At which order in the interaction does each density-matrix bound fail? ClNF⁺, (8e, 7o)

The model geometry is Cs, with these bond lengths in Å: N–F 1.26; N–Cl 1.60. Angle: Cl–N–F 112°. H is the Coulomb Hamiltonian of 8 electrons in the 7 active orbitals of a ¹A′ CASSCF/def2-TZVP solution, with 12 inner orbitals (11 a′, 1 a″) kept full. The orbitals listed are the canonical Hartree–Fock orbitals of this H. This finite model is defined by its integrals in double precision, and its lower bounds say nothing about the continuum.

Orbitals (Cs labels; main atomic weights):
1 (a′): σ(N–F); F 2p 60%, N 2p 37%
2 (a″): π(N–F); F 2p 78%, N 2p 18%
3 (a′): σ(N–Cl); N 2p 52%, Cl 3p 43%
4 (a″): mixed π; Cl 3p 77%, N 2p 11%
5 (a″): π*(N–F, N–Cl); N 2p 68%, Cl 3p 19%
6 (a′): σ*(N–Cl); Cl 3p 47%, N 2p 28%
7 (a′): σ*(N–F); N 2p 47%, F 2p 29%

The determinant Φ with occupations |2222000⟩ lies at −612.9171 hartree. E is H's lowest singlet eigenvalue, in millihartree (mEh) from there, and −E will be called the correlation energy. Now let F be Φ's Fock operator and H(λ) = F + λ(H − F), with integrals again in double precision. E(λ) is its lowest singlet eigenvalue minus ⟨Φ|H(λ)|Φ⟩. How do the lower bounds on E(λ)/λ² depend on λ?

Energy bounds are rounded outwards (lower ones down, upper ones up). The gaps and percentages that follow come from the printed numbers.

⟨H⟩ is linear in the one- and two-electron density matrices (the moments), so its minimum under conditions that every state obeys is a lower bound, here certified in interval arithmetic. The minimizing moments are called the optimum. With annihilators a, occupations n = a†a and their total N, ⟨B†B⟩ ≥ 0 for any linear combination B of monomials aa (D), a†a† (Q) or a†a (G). For aaa (T1) or a†aa (T2), the three-electron terms cancel in ⟨B†B + BB†⟩ ≥ 0. The moments are spin-invariant, and obey the sum rules ⟨X(N − 8)⟩ = ⟨XS_z⟩ = 0 for X = 1 or a†a.

The orbital energies are −1250, −1078, −1060, −831, −249, 25, 268 mEh. As λ → 0, E/λ² tends to the MP2 energy. In it, moving electrons i,j → a,b gives −c(x² + y² − xy)/Δ, with the repulsion integrals x = (i,a|j,b) and y = (i,b|j,a), the rise Δ in orbital energies, and c = 1, 2 or 4 orderings of the indices. The largest terms are:
1,2 → 5,7: (1,5|2,7) = 14 and (1,7|2,5) = 129, so −4×(14² + 129² − 14×129)/2347 = −25.6
3,4 → 5,6: (3,5|4,6) = −7 and (3,6|4,5) = −94, so −4×(7² + 94² − 7×94)/1667 = −19.7
1,1 → 7,7: (1,7|1,7) = 230, so −230²/3036 = −17.4
3,3 → 6,6: (3,6|3,6) = 167, so −167²/2170 = −12.9
4,4 → 5,5: (4,5|4,5) = 100, so −100²/1164 = −8.6
2,2 → 5,5: (2,5|2,5) = 112, so −112²/1658 = −7.6
1,3 → 6,7: (1,6|3,7) = 4 and (1,7|3,6) = 54, so −4×(4² + 54² − 4×54)/2603 = −4.2
From unrounded integrals, all terms add up to −108.69 (uncertified).

Bounds on E/λ², from above by the numerically exact full-CI state Ψ, with each gap as a share of that correlation energy. Pauli caps each spin orbital at one electron, and – was not solved.
λ | weight of Φ | upper | D+Pauli | DQ | DG | DQG | DQG+T1 | DQG+T1+T2
1/32 | 0.99995 | −109.033 | −115612 (105934%) | −465 (326%) | −117.32 (7.6%) | −112.45 (3.1%) | −109.488 (0.42%) | –
1/16 | 0.99979 | −109.396 | −58473 (53351%) | −467 (327%) | −117.81 (7.7%) | −112.87 (3.2%) | −109.856 (0.42%) | –
1/8 | 0.9991 | −110.1805 | −29852 (26994%) | −470 (327%) | −118.92 (7.9%) | −113.78 (3.3%) | −110.666 (0.44%) | −110.1826 (0.0019%)
1/4 | 0.9964 | −111.9842 | −15495 (13737%) | −478 (327%) | −121.60 (8.6%) | −115.94 (3.5%) | −112.589 (0.54%) | −111.9984 (0.013%)
1/2 | 0.9841 | −116.6341 | −8219 (6947%) | −503 (331%) | −128.84 (10%) | −121.70 (4.3%) | −117.790 (0.99%) | −116.7424 (0.093%)
1 | 0.909 | −131.618 | −4464 (3292%) | −594 (351%) | −153.7 (17%) | −141.18 (7.3%) | −135.89 (3.2%) | −132.724 (0.84%)
2 | 0.082 | −212.67 | −2520 (1085%) | −891 (319%) | −266.2 (25%) | −243.4 (14%) | −235.4 (11%) | −225.23 (5.9%)
−1/2 | 0.9867 | −105.6636 | −12394 (11630%) | −485 (359%) | −114.86 (8.7%) | −110.50 (4.6%) | −107.073 (1.3%) | −105.7176 (0.051%)
−1 | 0.938 | −108.043 | −7010 (6388%) | −787 (628%) | −124.39 (15%) | −119.03 (10%) | −112.42 (4.1%) | −108.438 (0.37%)
seconds at λ = 1 | – | – | 0.05 | 0.06 | 0.09 | 0.1 | 0.2 | 1.5

If a gap in E goes as λᵖ, then doubling λ multiplies the gap in E/λ² by 2ᵖ⁻².
conditions | λ | p
D+Pauli | 1/32 to 1/16 | 2 + log₂(58363.604/115502.967) = 1.0
DQ | 1/32 to 1/16 | 2 + log₂(357.604/355.967) = 2.0
DG | 1/32 to 1/16 | 2 + log₂(8.414/8.287) = 2.0
DQG | 1/32 to 1/16 | 2 + log₂(3.474/3.417) = 2.0
DQG+T1 | 1/32 to 1/16 | 2 + log₂(0.460/0.455) = 2.0
DQG+T1+T2 | 1/8 to 1/4 | 2 + log₂(0.0142/0.0021) = 4.8
To judge by these couplings: D+Pauli fails already at first order; DQ, DG, DQG and DQG+T1 get the second-order (MP2) term wrong; DQG+T1+T2 has an error that falls much faster than λ².

An eigenvalue is the least value of a condition's mean square over B with coefficients of norm 1. These are uncertified, like the moments below (– if above −10⁻⁵).
λ | 1/8 | 1/4 | 1/2 | 1 | 2 | −1/2 | −1
G at the DQ optimum | −0.020 | −0.080 | −0.30 | −0.95 | −2.0 | −0.22 | −1.4
T1 at the DQG optimum | −0.00005 | −0.00025 | −0.0013 | −0.0092 | −0.078 | −0.00086 | −0.0051
T2 at the DQG optimum | −0.00009 | −0.00040 | −0.0019 | −0.012 | −0.11 | −0.0021 | −0.014

At λ = 1/4, the DQ optimum violates G, for example on orbitals 1 [σ(N–F)], 2 [π(N–F)], 5 [π*(N–F, N–Cl)] and 7 [σ*(N–F)]. Take B₁ = a†₇↓a₁↓, B₂ = a†₁↑a₇↑ and B₃ = a†₂↓a₅↓.
rounded mean of | Ψ | DQ
B₁†B₁ = n₁↓(1−n₇↓) = n₁↓ − n₁↓n₇↓ | 0.999 | 0.995
B₂†B₂ = (1−n₁↑)n₇↑ = n₇↑ − n₁↑n₇↑ | 0.001 | 0.005
B₃†B₃ = (1−n₂↓)n₅↓ = n₅↓ − n₂↓n₅↓ | 0.001 | 0.003
B₁†B₂ = a†₁↓a₇↓a†₁↑a₇↑ = a†₁↑a†₁↓a₇↓a₇↑ | −0.020 | −0.077
B₁†B₃ = a†₁↓a₇↓a†₂↓a₅↓ = −a†₁↓a†₂↓a₇↓a₅↓ | −0.012 | −0.066
B₂†B₃ = a†₇↑a₁↑a†₂↓a₅↓ = −a†₂↓a†₇↑a₅↓a₁↑ | 0.001 | 0.000
For B = B₁ + 5B₂ + 5B₃, the last column gives ⟨B†B⟩ = 0.995 + 25×0.005 + 25×0.003 − 10×0.077 − 10×0.066 + 50×0.000 = −0.235, against 0.779 in Ψ.

At λ = 1/4, the DQG optimum violates T1, for example on orbitals 1 [σ(N–F)], 3 [σ(N–Cl)], 6 [σ*(N–Cl)] and 7 [σ*(N–F)]. Take B₁ = a₇↑a₃↓a₃↑ and B₂ = a₆↑a₃↑a₁↓ (braces are anticommutators).
rounded mean of | Ψ | DQG
{B₁†, B₁} = n₃↑n₃↓n₇↑ + (1−n₃↑)(1−n₃↓)(1−n₇↑) = 1 − n₃↑ − n₃↓ − n₇↑ + n₃↑n₃↓ + n₃↑n₇↑ + n₃↓n₇↑ | 0.00123 | 0.00097
{B₂†, B₂} = n₁↓n₃↑n₆↑ + (1−n₁↓)(1−n₃↑)(1−n₆↑) | 0.00006 | −0.00001
{B₁†, B₂} = −[n₃↑ + (1−n₃↑)]a†₃↓a†₇↑a₆↑a₁↓ = −a†₃↓a†₇↑a₆↑a₁↓ | 0.00004 | 0.00024
The last column's −0.00001 for B₂ is already impossible, and the cross term makes it worse. For B = B₁ − 3B₂, ⟨B†B + BB†⟩ = 0.00097 − 9×0.00001 − 6×0.00024 = −0.00056, against 0.00153 in Ψ.

At λ = 1/4, the DQG optimum violates T2, for example on orbitals 3 [σ(N–Cl)], 4 [mixed π], 5 [π*(N–F, N–Cl)] and 6 [σ*(N–Cl)]. Take B₁ = a†₃↓a₄↑a₃↑ and B₂ = a†₅↓a₆↑a₃↑.
rounded mean of | Ψ | DQG
{B₁†, B₁} = n₃↑(1−n₃↓)n₄↑ + (1−n₃↑)n₃↓(1−n₄↑) = n₃↓ − n₃↑n₃↓ + n₃↑n₄↑ − n₃↓n₄↑ | 0.00051 | 0.00047
{B₂†, B₂} = n₃↑(1−n₅↓)n₆↑ + (1−n₃↑)n₅↓(1−n₆↑) | 0.00009 | −0.00001
{B₁†, B₂} = [n₃↑ + (1−n₃↑)]a†₄↑a†₅↓a₆↑a₃↓ = a†₄↑a†₅↓a₆↑a₃↓ | −0.00011 | −0.00021
The last column's −0.00001 for B₂ is already impossible, and the cross term makes it worse. For B = B₁ + 2B₂, ⟨B†B + BB†⟩ = 0.00047 − 4×0.00001 − 4×0.00021 = −0.00041, against 0.00043 in Ψ.

At λ = 2, the DQ optimum violates G, for example on orbitals 2 [π(N–F)], 3 [σ(N–Cl)] and 6 [σ*(N–Cl)]. Take B₁ = a†₂↑a₆↓ and B₂ = a†₂↑a₃↓.
rounded mean of | Ψ | DQ
B₁†B₁ = (1−n₂↑)n₆↓ = n₆↓ − n₂↑n₆↓ | 0.032 | −0.112
B₂†B₂ = (1−n₂↑)n₃↓ = n₃↓ − n₂↑n₃↓ | 0.250 | −0.148
B₁†B₂ = (1 − n₂↑)a†₆↓a₃↓ | 0.044 | 0.540
The last column's −0.148 for B₂ is already impossible, and the cross term makes it worse. For B = B₁ − B₂, ⟨B†B⟩ = −0.112 − 0.148 − 2×0.540 = −1.340, against 0.194 in Ψ.

At λ = −1, the DG optimum violates Q, for example on orbitals 3 [σ(N–Cl)] and 6 [σ*(N–Cl)]. For B = a†₃↑a†₆↑, B†B = (1−n₃↑)(1−n₆↑) = 1 − n₃↑ − n₆↑ + n₃↑n₆↑ has the mean 0.001 in Ψ, but −0.003 in that optimum.

The DQ gap is 21 times the DG gap with repulsion (λ = 1), and 42 times it with attraction (λ = −1).